Three qubits on a chain with XY exchange, and one mode with transverse coupling

With Pauli matrices X, Y, Z and an untruncated oscillator a, in units of a's quantum,
H = Z₁ + Z₂ + Z₃ + 0.25(X₁X₂ + Y₁Y₂ + X₂X₃ + Y₂Y₃) + a†a + 0.6(X₁ − X₃)(a + a†).
Bound the ground energy E from below, by sums of squares and by constraints on the ground state's moments.

Bounds are rounded outwards (lower ones down, upper ones up). Gaps and percentages come from the printed numbers, unless stated otherwise.

H is real and commutes with Z₁Z₂Z₃(−1)^(a†a) and the relabelling (3 → 1, 1 → 3, a → −a). A Ritz state with up to 12 quanta gives E ≤ −3.36308579, which is S ≈ 0.363 below the uncoupled level at −3.000. Dropping the square A†A with A = 0.6(X₁ − X₃) + a leaves −0.72 + Z₁ + Z₂ + Z₃ + 0.25(X₁X₂ + Y₁Y₂ + X₂X₃ + Y₂Y₃) + 0.72X₁X₃, so E ≥ −3.8488, a gap of 1.3 S.

Any other squares A†A may be dropped too, if what remains acts on the qubits alone. Letting A combine a, a† and qubit operators of the same symmetry gives −3.4082, closing 91% of that gap. Further terms in A, the best pair first, with the runners-up in brackets:
X₁Z₂X₃a and X₁Z₂X₃a†: −3.3660, 99% closed (in their place, the pair with X₁X₃a would reach about −3.3662 and that with Z₁Z₃a −3.3782).
Y₁Y₃a and Y₁Y₃a†: −3.36354, 99.9% closed (in their place, the pair with Z₁Z₂Z₃a would reach about −3.36354 and that with Z₁Z₃a −3.36355).

Pruned and rounded, such a certificate is H = R + Σ Qᵢⱼvᵢ†vⱼ, with Q positive semidefinite and given by its lower triangle:
v = (X₁ − X₃, i(Y₁ − Y₃), i(Y₁Z₃ − Z₁Y₃), X₁Z₂Z₃ − Z₁Z₂X₃, a, a†, X₁Z₂X₃a, X₁Z₂X₃a†),
Q = [0.414; −0.336, 0.319; −0.066, 0.071, 0.024; −0.053, 0.046, 0.026, 0.054; 0.42, −0.277, −0.038, −0.036, 0.576; 0.18, −0.194, −0.038, −0.001, 0.107, 0.15; 0.114, −0.078, 0.009, 0.049, 0.106, 0.084, 0.171; −0.114, 0.115, 0.009, −0.034, −0.084, −0.106, −0.107, 0.103].
Expanding reproduces H's terms with oscillators, here up to adjoints and relabelling:
X₁a: 0.42 + 0.18 = 0.6
a†a: 0.576 + 0.15 + 0.171 + 0.103 = 1
iY₁a: 0.277 − 0.194 − 0.049 − 0.034 = 0
X₁Z₂a: −0.114 + 0.114 = 0
iY₁Z₃a: 0.038 − 0.038 = 0
X₁Z₂Z₃a: −0.078 + 0.115 − 0.036 − 0.001 = 0
iY₁Z₂Z₃a: 0.009 − 0.009 = 0
a²: 0.107 − 0.107 = 0
X₁Z₂X₃a²: −0.084 + 0.084 = 0
X₁Z₂X₃a†a: 2·0.106 − 2·0.106 = 0
What remains is R = −1.875 + 0.186(Z₁ + Z₃) + Z₂ + 0.25(X₁X₂ + Y₁Y₂ + X₂X₃ + Y₂Y₃) + 0.158(Z₁Z₂ + Z₂Z₃) + 0.876X₁X₃ + 0.482Y₁Y₃ − 0.264Z₁Z₃ + 0.396X₁Z₂X₃ + 0.184Z₁Z₂Z₃, whose lowest eigenvalue gives E ≥ −3.389. This short version closes 95% of the first gap.

Allowing every A that is linear in the oscillator is the same as minimizing ⟨H⟩ over moments of degree 2 with all ⟨A†A⟩ ≥ 0, and gives −3.36351. An eigenstate also has ⟨[H, O]⟩ = 0, which that optimum violates. Of the most violated cases, these four gain most, with shares from unrounded bounds:
[H, X₁a] = −0.6 + 0.6X₁X₃ − X₁a + 2iY₁a − 0.5iZ₁Y₂a has the mean 0.0025. Imposed alone, it closes 1.5% of what is left.
[H, X₁Z₂a] = −0.6Z₂ + 0.6X₁Z₂X₃ − 0.5iY₂a − X₁Z₂a + 2iY₁Z₂a + 0.5i(X₁X₂Y₃a − X₁Y₂X₃a) has the mean −0.0025. Imposed alone, it closes 1.5% of what is left.
[H, X₁X₂a²] = −1.2X₂a + 1.2X₁X₂X₃a − 2X₁X₂a² + 2i(X₁Y₂a² + Y₁X₂a²) − 0.5iX₁Z₂Y₃a² has the mean −0.0020. Imposed alone, it closes under 1% of what is left.
[H, iX₁Y₂a²] = −1.2iY₂a + 1.2iX₁Y₂X₃a + 0.5(Z₁a² − Z₂a²) + 2(X₁X₂a² − Y₁Y₂a²) − 2iX₁Y₂a² − 0.5X₁Z₂X₃a² has the mean −0.0019. Imposed alone, it closes under 1% of what is left.
A ground state has ⟨O†[H, O]⟩ ≥ 0 as well, since O cannot lower its energy. One case limits the fourth moment:
O = a²: ⟨1.2(X₁a†²a − X₃a†²a) + 2a†²a²⟩ ≤ 0.

In the table O runs over the products whose commutator fits the degree, and ⟨Oᵢ†[H, Oⱼ]⟩ is a positive matrix. A row keeps the bound from a subset of its constraints if that came out higher.
constraints | moments | lower bound | gap/S | time
degree 2: squares | 59 | −3.36351 | 0.0012 | 20 ms
and [H, O] | 59 | −3.3630875 | 4.7e-6 | 20 ms
and O†[H, O] | 59 | −3.3630875* | 4.7e-6 | 0.2 s
degree 4: squares alone | 137 | −3.36351 | 0.0012 | 80 ms
and O†[H, O] for O = a² | 137 | −3.363133 | 1.3e-4 | 60 ms
and [H, O] | 137 | −3.36308662 | 2.3e-6 | 90 ms
and O†[H, O] | 137 | −3.36308662* | 2.3e-6 | 2 s
*Proved, but the solver was too inaccurate to tell whether these constraints give more.
Squares of degree 4 alone gain nothing, as their quartic terms cannot cancel. The solver's residuals are bounded with the ground state's ‖aᵏψ‖ ≤ 1.2ᵏ, which follows from taking those powers for O. Maximizing ⟨H⟩ under the last row's constraints gives E ≤ −3.363068 with no trial state.

With ⟨H⟩ held below the Ritz bound, the sixth row encloses these moments of the equal mixture of ground states:
moment | first row's optimum (uncertified) | proved
⟨Z₁⟩ | −0.809 | [−0.8095, −0.8093]
⟨Z₂⟩ | −0.999 | [−0.9995, −0.9994]
⟨X₁X₂⟩ | 0.016 | [0.0162, 0.0163]
⟨Y₁Y₂⟩ | −0.022 | [−0.0224, −0.0223]
⟨X₁a⟩ | −0.472 | [−0.4709, −0.4707]
⟨a²⟩ | 0.566 | [0.5649, 0.5650]
⟨a†a⟩ | 0.389 | [0.3880, 0.3881]